Casimir bounds for Cr₈Ni₆ as a 14-site fragment of the triangular lattice

Sites 1, 2, 5, 6, 9, 10, 13, 14 are Cr³⁺ (s = 3/2); sites 3, 4, 7, 8, 11, 12 are Ni²⁺ (s = 1). H = Σ J Sᵢ·Sⱼ over 18 bonds (model values, cm⁻¹):
J = 10 on 1–2, 5–6, 9–10, 13–14
J = 8 on 1–7, 2–3, 2–7, 4–5, 5–8, 6–8, 7–9, 7–10, 8–13, 8–14, 10–11, 12–13
J = −8 on 3–4, 11–12
Bound E₀, the lowest of its 4.8×10⁷ energies, by splitting H into solvable pieces.

Bounds are rounded outwards (lower ones down, upper ones up). Gaps, the slack and its shares come from the printed numbers.

If H is a sum of pieces, E₀ is at least the sum of their lowest eigenvalues. S(A) sums the spins on the sites A, so S(A)² = Σ s(s+1) + 2Σ Sᵢ·Sⱼ. Two such spins of sizes a and b, coupled to c (written a ⊗ b → c), have S(A)·S(B) = [c(c+1) − a(a+1) − b(b+1)]/2. Images are under the 4 symmetries generated by (1 6)(2 5)(3 4)(7 8)(9 14)(10 13)(11 12) and (1 9)(2 10)(3 11)(4 12)(5 13)(6 14).

Minimizing each bond, E₀ ≥ −4×10×(3/2)×(3/2 + 1) − 12×8×1×(3/2 + 1) − 2×8×1×1 = −406. That would need S₇·S(1,2,9,10) = −4×2.5 = −10, below its minimum −7.

A star is a site with some of its neighbours. A linear program shares the couplings among stars:
  8 S₂·S(1,3,7) ≥ −8×(3/2)×(7/2 + 1) = −54; likewise S₅·S(4,6,8), S₁₀·S(7,9,11) and S₁₃·S(8,12,14)
  2 S₁·S(2,7) ≥ −2×(3/2)×(5/2 + 1) = −10.5; likewise S₆·S(5,8), S₉·S(7,10) and S₁₄·S(8,13)
  6 S₇·S(1,9) ≥ −6×1×(3 + 1) = −24; likewise S₈·S(6,14)
  −8 S₃·S₄ ≥ −8×1×1 = −8; likewise S₁₁·S₁₂
Pairs in several pieces get their full J: 8 + 2 = 10 on 1–2; 6 + 2 = 8 on 1–7 (and pairs equivalent by symmetry). So E₀ ≥ −4×54 − 4×10.5 − 2×24 − 2×8 = −322. No weights do better: ⟨Sᵢ·Sⱼ⟩ = −3.25 on 1–2, 5–6, 9–10, 13–14; −2 on 1–7, 2–3, 4–5, 6–8, 7–9, 8–14, 10–11, 12–13; −1.5 on 2–7, 5–8, 7–10, 8–13; 1 on 3–4, 11–12 obeys all such inequalities at this energy. But it makes S(1,2,7)² = 9.5 + 2×(−3.25 − 2 − 1.5) = −4, below its minimum 0.

Adding triangles:
  4 S(1,2,7)² ≥ 0; likewise S(5,6,8)², S(7,9,10)² and S(8,13,14)²
  2 S₂·S(1,3) ≥ −2×(3/2)×(5/2 + 1) = −10.5; likewise S₅·S(4,6), S₁₀·S(9,11) and S₁₃·S(12,14)
  6 S₂·S₃ ≥ −6×1×(3/2 + 1) = −15; likewise S₄·S₅, S₁₀·S₁₁ and S₁₂·S₁₃
  −8 S₃·S₄ ≥ −8×1×1 = −8; likewise S₁₁·S₁₂
Pairs in several pieces get their full J: 8 + 2 = 10 on 1–2; 6 + 2 = 8 on 2–3 (and pairs equivalent by symmetry). Subtract the squares' s(s+1) terms, 32×3.75 + 16×2 = 152. So E₀ ≥ −4×10.5 − 4×15 − 2×8 − 152 = −270.

S(A)², S(B)² and S(A)·S(B) commute, so mixed pieces are solvable too, bonded or not:
  −0.5 S(1,2)·S(7,9,10) + 0.05 S(1,2)² + 0.45 S(7,9,10)² is least at 3 ⊗ 1 → 4: −0.5×3 + 0.05×12 + 0.45×2 = 0 [4 images]
  3 S₇·S(1,2,9,10) + 0.5 S(1,2,9,10)² is least at 1 ⊗ 3 → 2: 3×(−4) + 0.5×12 = −6 [2 images]
  6 S₂·S(1,3,7) + 1.3 S(1,3,7)² is least at 3/2 ⊗ 5/2 → 1: 6×(−5.25) + 1.3×8.75 = −20.125 [4 images]
  2 S₁·S(2,7) + 0.6 S(2,7)² is least at 3/2 ⊗ 5/2 → 1: 2×(−5.25) + 0.6×8.75 = −5.25 [4 images]
  −2.6 S₇·S(2,3) + S(2,3)² is least at 1 ⊗ 1/2 → 3/2: −2.6×0.5 + 0.75 = −0.55 [4 images]
  −2.6 S₁·S₃ ≥ −2.6×(3/2)×1 = −3.9; likewise S₄·S₆, S₉·S₁₁ and S₁₂·S₁₄
  −8 S₃·S₄ ≥ −8×1×1 = −8; likewise S₁₁·S₁₂
Pairs in several pieces get their full J: 6 + 2 + 1 + 0.9 + 0.1 = 10 on 1–2; 2.6 − 2.6 = 0 on 1–3, 3–7; 3 + 2.6 + 2 + 0.9 − 0.5 = 8 on 1–7; 1 − 2×0.5 = 0 on 1–9, 1–10, 2–10; 6 + 2 = 8 on 2–3; 6 + 3 + 1.2 + 0.9 − 0.5 − 2.6 = 8 on 2–7 (and pairs equivalent by symmetry). Subtract the squares' s(s+1) terms, 19.6×3.75 + 18.6×2 = 110.7. So E₀ ≥ −2×6 − 4×20.125 − 4×5.25 − 4×0.55 − 4×3.9 − 2×8 − 110.7 = −258.

Any state's mean energy bounds E₀ from above. A collinear state with 2, 5, 10, 13 down frustrates 1–7, 6–8, 7–9, 8–14 and gives −4×22.5 − 8×12 − 2×8 + 4×12 = −154. In a coupled state Sᵢ acts as gᵢS(A) (projection theorem), with g = 1 at first. Joining A to B adds the energy K times the product S(A)·S(B), where K = Σ J gᵢgⱼ over the bonds between them:
  Align S(4,6) to 5/2: g = 2/5 for s = 1 and 3/5 for s = 3/2.
  Align S(9,11) to 5/2: g = 2/5 for s = 1 and 3/5 for s = 3/2.
  S₁ with S₇, 3/2 ⊗ 1 → 3/2: product (3.75 − 3.75 − 2)/2 = −1, K = 8, energy −8; g scales by (3.75 − 1)/3.75 = 11/15 and 4/15.
  S(1,7) with S₃, 3/2 ⊗ 1 → 5/2: product (8.75 − 3.75 − 2)/2 = 1.5, K = 0, energy 0; g scales by (3.75 + 1.5)/8.75 = 3/5 and 2/5.
  S₈ with S₁₄, 1 ⊗ 3/2 → 3/2: product (3.75 − 2 − 3.75)/2 = −1, K = 8, energy −8; g scales by (2 − 1)/3.75 = 4/15 and 11/15.
  S(1,3,7) with S₂, 5/2 ⊗ 3/2 → 1: product (2 − 8.75 − 3.75)/2 = −5.25, K = 10×(11/25) + 8×(2/5) + 8×(4/25) = 8.88, energy −46.62; g scales by (8.75 − 5.25)/2 = 7/4 and −3/4.
  S(8,14) with S₁₂, 3/2 ⊗ 1 → 5/2: product (8.75 − 3.75 − 2)/2 = 1.5, K = 0, energy 0; g scales by (3.75 + 1.5)/8.75 = 3/5 and 2/5.
  S(4,6) with S₅, 5/2 ⊗ 3/2 → 1: product (2 − 8.75 − 3.75)/2 = −5.25, K = 8×(2/5) + 10×(3/5) = 9.2, energy −48.3; g scales by (8.75 − 5.25)/2 = 7/4 and −3/4.
  S(9,11) with S₁₀, 5/2 ⊗ 3/2 → 1: product (2 − 8.75 − 3.75)/2 = −5.25, K = 10×(3/5) + 8×(2/5) = 9.2, energy −48.3; g scales by (8.75 − 5.25)/2 = 7/4 and −3/4.
  S(1,2,3,7) with S(4,5,6), 1 ⊗ 1 → 2: product (6 − 2 − 2)/2 = 1, K = −8×(7/10)×(7/10) = −3.92, energy −3.92; g scales by 1/2 and 1/2.
  S(8,12,14) with S₁₃, 5/2 ⊗ 3/2 → 1: product (2 − 8.75 − 3.75)/2 = −5.25, K = 8×(4/25) + 8×(2/5) + 10×(11/25) = 8.88, energy −46.62; g scales by (8.75 − 5.25)/2 = 7/4 and −3/4.
  S(8,12,13,14) with S(9,10,11), 1 ⊗ 1 → 2: product (6 − 2 − 2)/2 = 1, K = −8×(7/10)×(7/10) = −3.92, energy −3.92; g scales by 1/2 and 1/2.
  S(1…7) with S(8…14), 2 ⊗ 2 → 0: product (0 − 6 − 6)/2 = −6, K = 2×8×(−3/8)×(7/50) + 2×8×(7/50)×(21/40) = 0.336, energy −2.016.
So E₀ ≤ −2×8 − 2×46.62 − 2×48.3 − 2×3.92 − 2.016 = −215.696, with S = 0.

method | certified E₀ | relative gap to −227.61
18 bonds | ≥ −406.00 | 78%
+ 46 stars | ≥ −322.00 | 41%
+ 4 triangles | ≥ −270.00 | 19%
24 pieces as above | ≥ −258.00 | 13%
best mixed pieces found on pairs, ≤ 6 connected sites, stars or bicliques (0.3 s) | ≥ −257.77 | 13%
SDP, ⟨O†O⟩ ≥ 0 for O linear in the spins (28 moments, <0.1 s) | ≥ −295.24 | 30%
SDP, O quadratic (1127 moments, 2 s) | ≥ −232.70 | 2.2%
collinear | ≤ −154.00 | 32%
coupled | ≤ −215.69 | 5.2%
matrix-product state (80 multiplets kept, S = 0, 3 s) | ≤ −227.61 | 0

Uncertified ⟨Sᵢ·Sⱼ⟩, averaged over images, in the matrix-product state (coupled state in brackets): −2.84 (−2.73) on 1–2, −1.18 (−0.72) on 1–7, −2.00 (−2.10) on 2–3, 0.01 (−0.26) on 2–7, 0.81 (0.49) on 3–4. The last split's slack, −227.61 + 258 = 30.39, divides among its pieces by how far their means in that state (from unrounded correlations) exceed their minima:
piece | mean | minimum | share with images
−2.6 S₇·S(2,3) + S(2,3)² | 1.5 | −0.55 | 27%
6 S₂·S(1,3,7) + 1.3 S(1,3,7)² | −18.62 | −20.125 | 20%
−0.5 S(1,2)·S(7,9,10) + 0.05 S(1,2)² + 0.45 S(7,9,10)² | 1.1 | 0 | 14%
−2.6 S₁·S₃ | −3.09 | −3.9 | 11%
−8 S₃·S₄ | −6.45 | −8 | 10%
2 S₁·S(2,7) + 0.6 S(2,7)² | −4.56 | −5.25 | 9%
3 S₇·S(1,2,9,10) + 0.5 S(1,2,9,10)² | −4.65 | −6 | 9%